Charge transfer with four strictly correlated electrons on 7 sites of a square lattice

A finite lattice model has four electrons, at most two per site. The sites are A (0,0), B (0,1), C (2,0), D (3,0), E (2,1), F (3,1), G (3,2):

  A   C D
  B   E F
        G

The softened Coulomb pair energy 120/√(r² + 2) is rounded to w = 69, 60, 49, 45, 36, 35, 31 at squared distances r² = 1, 2, 4, 5, 9, 10, 13. A pair on one site has w = 85. For 0 ≤ x ≤ 1 the mean occupations are ρ = A 0.6, B 0.6, C 0.5, D 1 − x, E x, F 1 − x, G 0.3 + x. A plan is a mixture of configurations (lists of occupied sites) with these means, and V(x) is the least mean repulsion of any plan.

The pair energies are
   A  B  C  D  E  F  G
A 85 69 49 36 45 35 31
B    85 45 35 49 36 35
C       85 69 69 60 45
D          85 60 69 49
E             85 69 60
F                85 69
G                   85

Lower bounds. For a potential u on the sites, let c be the least of repulsion minus summed u over the 161 configurations. Averaging over a plan gives V(x) ≥ c + Σ u_i ρ_i(x), a line of slope u_E + u_G − u_D − u_F. Each u below is optimal at the stated x, and a configuration that attains c is in brackets.
1. At x = 0, u = (4, 0, 38, 42, 34, 48, 9) has c = 280 − 94 = 186 (ABDF) and Σuρ = 114.1 − 47x, so V ≥ 300.1 − 47x.
2. At x = 1, u = (4, 8, 18, 0, 44, 28, 31) has c = 289 − 87 = 202 (ABEG) and Σuρ = 53.5 + 47x, so V ≥ 255.5 + 47x.
3. Lines 1 and 2 cross at x ≈ 0.47, where u = (4, 10, 29, 15, 38, 27, 0) has c = 294 − 70 = 224 (ABCF) and Σuρ = 64.9 − 4x, so V ≥ 288.9 − 4x.
4. Lines 1 and 3 cross at x ≈ 0.26, where u = (0, 0, 31, 31, 34, 42, 9) has c = 280 − 73 = 207 (ABDF) and Σuρ = 91.2 − 30x, so V ≥ 298.2 − 30x.
5. Lines 2 and 3 cross at x ≈ 0.65, where u = (3, 7, 18, 0, 33, 20, 5) has c = 255 − 15 = 240 (ABDG) and Σuρ = 36.5 + 18x, so V ≥ 276.5 + 18x.
6. Lines 1 and 4 cross at x ≈ 0.11, where u = (1, 0, 35, 37, 34, 45, 9) has c = 280 − 83 = 197 (ABDF) and Σuρ = 102.8 − 39x, so V ≥ 299.8 − 39x.
7. Lines 3 and 4 cross at x ≈ 0.36, where u = (4, 5, 34, 20, 38, 32, 0) has c = 294 − 75 = 219 (ABCF) and Σuρ = 74.4 − 14x, so V ≥ 293.4 − 14x.
8. Lines 3 and 5 cross at x ≈ 0.56, where u = (4, 8, 25, 7, 34, 21, 0) has c = 294 − 58 = 236 (ABCF) and Σuρ = 47.7 + 6x, so V ≥ 283.7 + 6x.
9. Lines 2 and 5 cross at x ≈ 0.72, where u = (3, 7, 18, 0, 41, 28, 28) has c = 275 − 66 = 209 (ABFG) and Σuρ = 51.4 + 41x, so V ≥ 260.4 + 41x.
10. Lines 1 and 6 cross at x ≈ 0.04, where u = (2, 0, 36, 38, 34, 46, 9) has c = 280 − 86 = 194 (ABDF) and Σuρ = 105.9 − 41x, so V ≥ 299.9 − 41x.
11. Lines 4 and 6 cross at x ≈ 0.18, where u = (1, 0, 33, 33, 34, 43, 9) has c = 280 − 77 = 203 (ABDF) and Σuρ = 95.8 − 33x, so V ≥ 298.8 − 33x.
12. Lines 3 and 8 cross at x = 0.52, where u = (4, 10, 27, 11, 36, 23, 0) has c = 294 − 64 = 230 (ABCF) and Σuρ = 55.9 + 2x, so V ≥ 285.9 + 2x.
13. Lines 2 and 9 cross at x ≈ 0.82, where u = (4, 8, 18, 0, 42, 28, 29) has c = 289 − 83 = 206 (ABEG) and Σuρ = 52.9 + 43x, so V ≥ 258.9 + 43x.

Upper bounds. At both ends, and wherever the highest line changes, a plan attains it:
x = 0: 0.4 BCDF + 0.3 ADFG + 0.2 ABDF + 0.1 ACDF costs 0.4·314 + 0.3·289 + 0.2·280 + 0.1·318 = 300.1.
Lines 1 and 10, x = 0.2/6 = 1/30: 0.4 BCDF + 4/15 ADFG + 0.2 ABDF + 1/15 ACDG + 1/30 ACFF + 1/30 ADEF costs 0.4·314 + (4/15)·289 + 0.2·280 + (1/15)·279 + (1/30)·324 + (1/30)·314 = 4478/15.
Lines 10 and 6, x = 0.1/2 = 0.05: 0.35 BCDF + 0.25 ADFG + 0.2 ABDF + 0.1 ACDG + 0.05 ADEF + 0.05 BCFF costs 0.35·314 + 0.25·289 + 0.2·280 + 0.1·279 + 0.05·314 + 0.05·322 = 297.85.
Lines 6 and 11, x = 1/6: 7/30 BCDG + 0.2 ABDF + 1/6 ADEF + 1/6 BCFF + 2/15 ADFG + 0.1 ACDG costs (7/30)·278 + 0.2·280 + (1/6)·314 + (1/6)·322 + (2/15)·289 + 0.1·279 = 293.3.
Lines 11 and 4, x = 0.6/3 = 0.2: 0.3 BCDG + 0.2 ABDF + 0.2 ADEF + 0.1 ACFG + 0.1 ADFG + 0.1 BCFF costs 0.3·278 + 0.2·280 + 0.2·314 + 0.1·289 + 0.1·289 + 0.1·322 = 292.2.
Lines 4 and 7, x = 4.8/16 = 0.3: 0.3 ADEG + 0.2 ABDF + 0.2 BCDG + 0.2 BCFF + 0.1 ACFG costs 0.3·281 + 0.2·280 + 0.2·278 + 0.2·322 + 0.1·289 = 289.2.
Lines 7 and 3, x = 4.5/10 = 0.45: 0.4 ADEG + 0.3 BCFG + 0.1 ABCF + 0.1 ABDF + 0.05 BCDG + 0.05 BCEF costs 0.4·281 + 0.3·290 + 0.1·294 + 0.1·280 + 0.05·278 + 0.05·328 = 287.1.
Lines 3 and 12, x = 3/6 = 0.5: 0.4 ADEG + 0.3 BCFG + 0.1 ABCF + 0.1 ABEF + 0.1 BCDG costs 0.4·281 + 0.3·290 + 0.1·294 + 0.1·303 + 0.1·278 = 286.9.
Lines 12 and 8, x = 2.2/4 = 0.55: 0.4 ADEG + 0.3 BCFG + 0.1 ABCF + 0.1 BCEG + 0.05 ABDG + 0.05 ABEF costs 0.4·281 + 0.3·290 + 0.1·294 + 0.1·303 + 0.05·255 + 0.05·303 = 287.
Lines 8 and 5, x = 7.2/12 = 0.6: 0.3 ADEG + 0.3 BCFG + 0.1 ABDG + 0.1 ABEF + 0.1 ACEG + 0.1 BCEG costs 0.3·281 + 0.3·290 + 0.1·255 + 0.1·303 + 0.1·299 + 0.1·303 = 287.3.
Lines 5 and 9, x = 16.1/23 = 0.7: 0.3 ADEG + 0.3 BCEG + 0.2 ABFG + 0.1 ACEG + 0.1 BCFG costs 0.3·281 + 0.3·303 + 0.2·275 + 0.1·299 + 0.1·290 = 289.1.
Lines 9 and 13, x = 1.5/2 = 0.75: 0.35 BCEG + 0.25 ADEG + 0.2 ABFG + 0.1 ACEG + 0.05 AEFG + 0.05 BCGG costs 0.35·303 + 0.25·281 + 0.2·275 + 0.1·299 + 0.05·309 + 0.05·290 = 291.15.
Lines 13 and 2, x = 3.4/4 = 0.85: 0.25 BCEG + 0.2 ABEG + 0.15 ADEG + 0.15 AEFG + 0.15 BCGG + 0.1 ACEG costs 0.25·303 + 0.2·289 + 0.15·281 + 0.15·309 + 0.15·290 + 0.1·299 = 295.45.
x = 1: 0.4 BCEG + 0.3 AEGG + 0.2 ABEG + 0.1 ACEG costs 0.4·303 + 0.3·312 + 0.2·289 + 0.1·299 = 302.5.
Mixing neighbouring plans attains it in between, so V is exact throughout. Its greatest sag below its end-to-end chord is 14.42, and relative to that the largest gap was 64% with 2 lines, 18% with 3, 14% with 4, 6.4% with 5 or 6, 3.9% with 7 or 8 and 0.92% with 9 to 12.

At a kink two potentials are optimal, so their difference stops a combination of counts n from fluctuating:
x | slope | in every optimal plan
1/30 | −47 → −41 | n(BEG) − n(D) = 0
0.05 | −41 → −39 | n(BEG) = 1
1/6 | −39 → −33 | 2n(D) + n(CF) = 3
0.2 | −33 → −30 | 2n(CD) + n(AF) = 4
0.3 | −30 → −14 | n(B) − n(C) − 13n(G) − 14n(F) − 15n(D) = −28, and also n(DFG) = 2
0.45 | −14 → −4 | 2n(B) + n(AEG) = 3
0.5 | −4 → 2 | 2n(DF) + n(CE) = 3
0.55 | 2 → 6 | n(AG) − n(D) = 1
0.6 | 6 → 18 | n(G) − n(CD) = 0
0.7 | 18 → 41 | 23n(G) + 8n(EF) = 31
0.75 | 41 → 43 | n(CDF) = 1
0.85 | 43 → 47 | n(EG) = 2
For any bias b between 18 and 41, V(x) − bx is least at x = 0.7.